The magnetization curve of the spin-(½, 1, ½) Heisenberg diamond chain

Each cell n ∈ ℤ has spins aₙ, bₙ and cₙ of lengths ½, 1 and ½ (ħ = 1), and

H = H₀ − h Sᶻ_total, with H₀ = Σₙ [aₙ·bₙ + aₙ·cₙ + bₙ·aₙ₊₁ + cₙ·aₙ₊₁ + bₙ·cₙ].

Bound M, the ground state's Sᶻ per cell, for h ≥ 0.

Bounds on energies, M and h are rounded outwards (lower ones down, upper ones up). Widths come from the printed bounds.

Let e(h) be the ground-state energy per cell. At h = 2.4, the translates of

K = 0.75 a₁·b₁ + 0.25 a₂·b₂ + 0.75 a₁·c₁ + 0.25 a₂·c₂ + b₁·a₂ + c₁·a₂ + 1.25 b₁·c₁ − 0.25 b₂·c₂ − 1.25 aᶻ₁ − 1.15 aᶻ₂ − 2.25 bᶻ₁ − 0.15 bᶻ₂ − 2.25 cᶻ₁ − 0.15 cᶻ₂

add up to H. The lowest sectors of K begin at −3.459 for total Sᶻ = 0 (36 states), −3.695 for 1 (30), −3.903 for 2 (17) and −3.915 for 3 (6). So e(2.4) ≥ −3.915.

Below, L ≤ e comes in the same way from clusters of up to ten spins, with optimized weights. These are separate certificates, which are not printed, and L(2.4) = −3.8691 improves on the bound from K. A matrix-product state with ⟨H₀⟩ ≤ ε and magnetization m (both rounded safely) gives e ≤ U = ε − hm, rounded up. Reversing all spins shows that M ≥ 0 for h > 0. A ground state at h is a trial state at h′, so (h′ − h)M ≤ U(h) − L(h′), and the best h′ on each side gives the last column. A cluster certificate proves M = 2 for h > 4.001.

h | ε | m | U | L | proved M
0 | −1.8861 | 0 | −1.8861 | −1.913 | within ±0.13
0.4 | −1.7162 | 0.5 | −1.9162 | −1.938 | 0.008 to 0.89
0.8 | −1.4672 | 1 | −2.2672 | −2.2691 | 0.82 to 1.01
1.2 | −1.4672 | 1 | −2.6672 | −2.6686 | 0.9952 to 1.0016
1.6 | −1.4672 | 1 | −3.0672 | −3.0684 | 0.9976 to 1.0024
2 | −1.4672 | 1 | −3.4672 | −3.4685 | 0.9984 to 1.0048
2.4 | −1.4672 | 1 | −3.8672 | −3.8691 | 0.998 to 1.015
2.8 | −1.4672 | 1 | −4.2672 | −4.2732 | 0.99 to 1.24
3.2 | −0.4791 | 1.3329 | −4.7443 | −4.761 | 1.17 to 1.49
3.6 | 0.2538 | 1.5483 | −5.32 | −5.337 | 1.39 to 1.71
4 | 2.00001 | 2 | −5.99999 | −6.00001 | 1.65 to 2
4.4 | 2 | 2 | −6.8 | −6.8 | 2

The trial energy −1.4672 − h exceeds L(0.8) by at most 0.0019 and L(2.8) by at most 0.006, so 1 − 0.0019/(h − 0.8) ≤ M ≤ 1 + 0.006/(2.8 − h) in between. For 1.3 ≤ h ≤ 2.3, this keeps M within 0.996 to 1.012, where 1 is 1/2 of saturation. The trial state at h = 0.8 has, averaged over n, ⟨aᶻₙ⟩ = −0.357, ⟨bᶻₙ⟩ = 0.905, ⟨cᶻₙ⟩ = 0.453, ⟨aₙ·bₙ⟩ = −0.656, ⟨aₙ·cₙ⟩ = −0.328, ⟨bₙ·aₙ₊₁⟩ = −0.656, ⟨cₙ·aₙ₊₁⟩ = −0.328 and ⟨bₙ·cₙ⟩ = 0.500.

At h = 2, the rows 0.8 and 2.4 give (−2.2691 + 3.4672)/1.2 ≤ M ≤ (−3.4672 + 3.8691)/0.4. That interval depends on the cluster (a run of sites in the order a₁, b₁, c₁, a₂, …) as follows. The row a₁…c₂ beats the −3.915 of K on the same cluster, because K has simple weights in place of the optimal ones.

best of up to three clusters of each length, by the sum of both L | L(0.8) | L(2.4) | M(2) | width, as a part of saturation | time
a₁…a₂ | −2.585 | −3.948 | 0.73 to 1.21 | 24% | 0.05 s
a₁…b₂ | −2.483 | −3.923 | 0.82 to 1.14 | 16% | 0.1 s
a₁…c₂ | −2.301 | −3.903 | 0.97 to 1.09 | 6.0% | 0.1 s
a₁…a₃ | −2.2769 | −3.8732 | 0.991 to 1.015 | 1.2% | 0.3 s
a₁…b₃ | −2.2769 | −3.8732 | 0.991 to 1.015 | 1.2% | 1 s
a₁…c₃ | −2.2718 | −3.8729 | 0.996 to 1.015 | 0.95% | 3 s
first table (up to 10 spins) | −2.2691 | −3.8691 | 0.9984 to 1.0048 | 0.32% | 4 s

The rounded table can't prove an exactly flat plateau, but it limits how wide one can be. A state of magnetization M has ⟨H₀⟩ ≥ L + hM for every row of the first table. To be a ground state it must lie at or below every trial energy, which is possible only between the fields listed here for chosen values of M.

M | ⟨H₀⟩ ≥ | lowest h | highest h
0 | −1.913 | 0 | (−1.7162 + 1.913)/0.5 ≤ 0.40
1 | −1.4684 | (−1.4684 + 1.7162)/(1 − 0.5) ≥ 0.49 | (−0.4791 + 1.4684)/(1.3329 − 1) ≤ 2.98